Magnetization steps of spins 1 on a 19-site fragment of the body-centred cubic lattice

All 19 sites have spin s = 1. H = Σ J Sᵢ·Sⱼ over 24 bonds:
J = 1 on 1–6, 1–7, 2–8, 2–9, 3–6, 3–9, 4–6, 4–7, 5–8, 5–9, 6–11, 6–12, 6–14, 7–12, 7–14, 8–13, 8–15, 9–13, 9–15, 9–16, 10–18, 11–18, 16–19, 17–19
Bound the lowest energy E(S) of each total spin. With M the total Sᶻ, which M are provably the ground state's in H − hM?

Bounds on E(S) are rounded outwards (lower ones down, upper ones up), and the largest ε is rounded up. Gaps, steps and percentages come from the printed numbers.

The polarized state has E(19) = 24×1 = 24. A magnon Σ uᵢS⁻ᵢ lowers this by ε if εuᵢ = Σⱼ J sⱼ(uᵢ − uⱼ). Here Σⱼ J sⱼ is 2 on {1…5,11…16,18,19}, 6 on {6,9}, 4 on {7,8} and 1 on {10,17}, which leads to ε(ε − 2)⁶(ε⁶ − 17ε⁵ + 101ε⁴ − 252ε³ + 245ε² − 66ε + 4)(ε⁶ − 19ε⁵ + 133ε⁴ − 432ε³ + 669ε² − 442ε + 76) = 0. The largest ε is just under 7.4783. With each spin split into 2s spins 1/2, magnons are bosons whose hard cores and SᶻSᶻ repulsion (J > 0) only raise the energy, so E(19 − k) ≥ 24 − 7.4783k, and ε is the saturation field.

For S = 8, split H − 2M into solvable pieces and their symmetry images, whose minima add up to a lower bound. S(A) sums the spins on the sites A, and a ⊗ b → c gives the sizes of two spins and of their sum. M′ is a piece's own M:
  (1/3) S₆·S(3,11) is least at 1 ⊗ 2 → 1: (1/3)×(−3) = −1; likewise S₉·S(3,16)
  (1/9) S₆·S(1,3,4,11) is least at 1 ⊗ 4 → 3: (1/9)×(−5) = −5/9 [12 images]
  (1/3) S₇·S(1,4,12,14) is least at 1 ⊗ 4 → 3: (1/3)×(−5) = −5/3; likewise S₈·S(2,5,13,15)
  S₁₈·S(10,11) − 2M′ is least at 1 ⊗ 2 → 1: −3 − 2×1 = −5; likewise S₁₉·S(16,17)
  (2/3) S(6,7)·S(1,4,12,14) − 2M′ is least at 2 ⊗ 4 → 2: (2/3)×(−10) − 2×2 = −32/3; likewise S(8,9)·S(2,5,13,15)
Bonds in several pieces get their full J: 2/3 + 3×1/9 = 1 on 1–6; 2/3 + 1/3 = 1 on 1–7; 1/3 + 6×1/9 = 1 on 3–6, 6–11 (and bonds equivalent by symmetry). The pieces' fields total 2 on 1, 2, 4…19; 0 on 3. The field missing on single spins costs at most 2×1 = 2. The sum is −2×1 − 12×5/9 − 2×5/3 − 2×5 − 2×32/3 − 2 = −136/3, so at M = S, E(S) ≥ −136/3 + 2S.

A moment bound minimizes ⟨H⟩ requiring only ⟨O†O⟩ ≥ 0 for spin polynomials O of a given degree, and that S² acts as S(S+1) in the moments used. From degree 2 it also uses two facts about a sector's lowest state: ⟨[H, Sᵢ·Sⱼ×Sₖ]⟩ = 0, and ⟨[O, [H, O]]⟩ ≥ 0 for O = Σ c Sᵢ·Sⱼ. At S = 8 the sizes are 43 (<0.1 s) and 1785 (7 s) moments. Certified bounds on E(S), with the pieces retuned for each S:
S | multiplets | magnons ≥ | pieces ≥ | degree 1 ≥ | degree 2 ≥ | trial ≤
18 | 18 | 16.521 | 16.363 | −18.570 | 16.294 | 16.522
17 | 171 | 9.043 | 8.765 | −23.700 | 9.189 | 9.310
16 | 1121 | 1.565 | 2.069 | −28.328 | 2.687 | 2.985
15 | 5643 | −5.914 | −4.000 | −32.507 | −3.172 | −3.063
14 | 23,085 | −13.392 | −9.915 | −36.274 | −8.213 | −7.873
13 | 79,458 | −20.870 | −14.334 | −39.608 | −12.679 | −12.557
12 | 235,467 | −28.349 | −18.334 | −42.493 | −16.626 | −16.299
11 | 610,470 | −35.827 | −22.000 | −44.939 | −20.119 | −19.955
10 | 1,400,528 | −43.305 | −25.000 | −46.977 | −23.186 | −22.824
9 | 2,866,302 | −50.783 | −27.334 | −47.870 | −25.778 | −25.674
8 | 5,261,670 | −58.262 | −29.334 | −47.546 | −27.905 | −27.601
7 | 8,690,638 | −65.740 | −30.000 | −47.212 | −29.552 | −29.513
6 | 1.3×10⁷ | −73.218 | −30.000 | −46.866 | −29.376 | −29.303
5 | 1.7×10⁷ | −80.697 | −30.000 | −46.508 | −29.184 | −29.085
4 | 2.1×10⁷ | −88.175 | −30.000 | −46.137 | −28.983 | −28.859
3 | 2.2×10⁷ | −95.653 | −30.000 | −45.751 | −28.771 | −28.624
2 | 1.9×10⁷ | −103.132 | −30.000 | −45.348 | −28.548 | −28.380
1 | 1.3×10⁷ | −110.610 | −30.000 | −44.920 | −28.305 | −28.122
0 | 4,805,595 | −118.088 | −30.000 | −44.304 | −27.944 | −27.799

Relative to the spectrum's width, about 24 + 29.513 = 53.513, the worst gaps to the trial energies are 169% for magnons (at S = 0), 4.1% for pieces (at S = 0), 66% for degree 1 (at S = 18) and 0.68% for degree 2 (at S = 10).

M = S is lowest wherever its trial energy − hS is below the lower bound − hS′ of every other spin S′. That proves these steps below saturation:
  M = 7 between h = 0 and −27.905 + 29.513 = 1.608
  M = 9 between h = −25.674 + 27.905 = 2.231 and −23.186 + 25.674 = 2.488
  M = 11 between h = −19.955 + 23.186 = 3.231 and −16.626 + 19.955 = 3.329
  M = 13 between h = −12.557 + 16.626 = 4.069 and −8.213 + 12.557 = 4.344
  M = 15 between h = −3.063 + 8.213 = 5.15 and 2.687 + 3.063 = 5.75
  M = 16 between h = 2.985 + 3.172 = 6.157 and 9.189 − 2.985 = 6.204
  M = 17 between h = 9.31 − 2.687 = 6.623 and 16.521 − 9.31 = 7.211
  M = 18 between h = 16.522 − 9.189 = 7.333 and 24 − 16.522 = 7.478
The widest of these, at 7/19 of the full M, spans 22% of the saturation field. With the upper and lower bounds swapped, the same test shows that S = 0, 1, 2, 3, 4, 5 and 6 are never lowest at any h ≥ 0. The table leaves M = 8, 10, 12 and 14 undecided. The graph is bipartite, so Lieb–Mattis gives S = 7 at h = 0 without any numerics.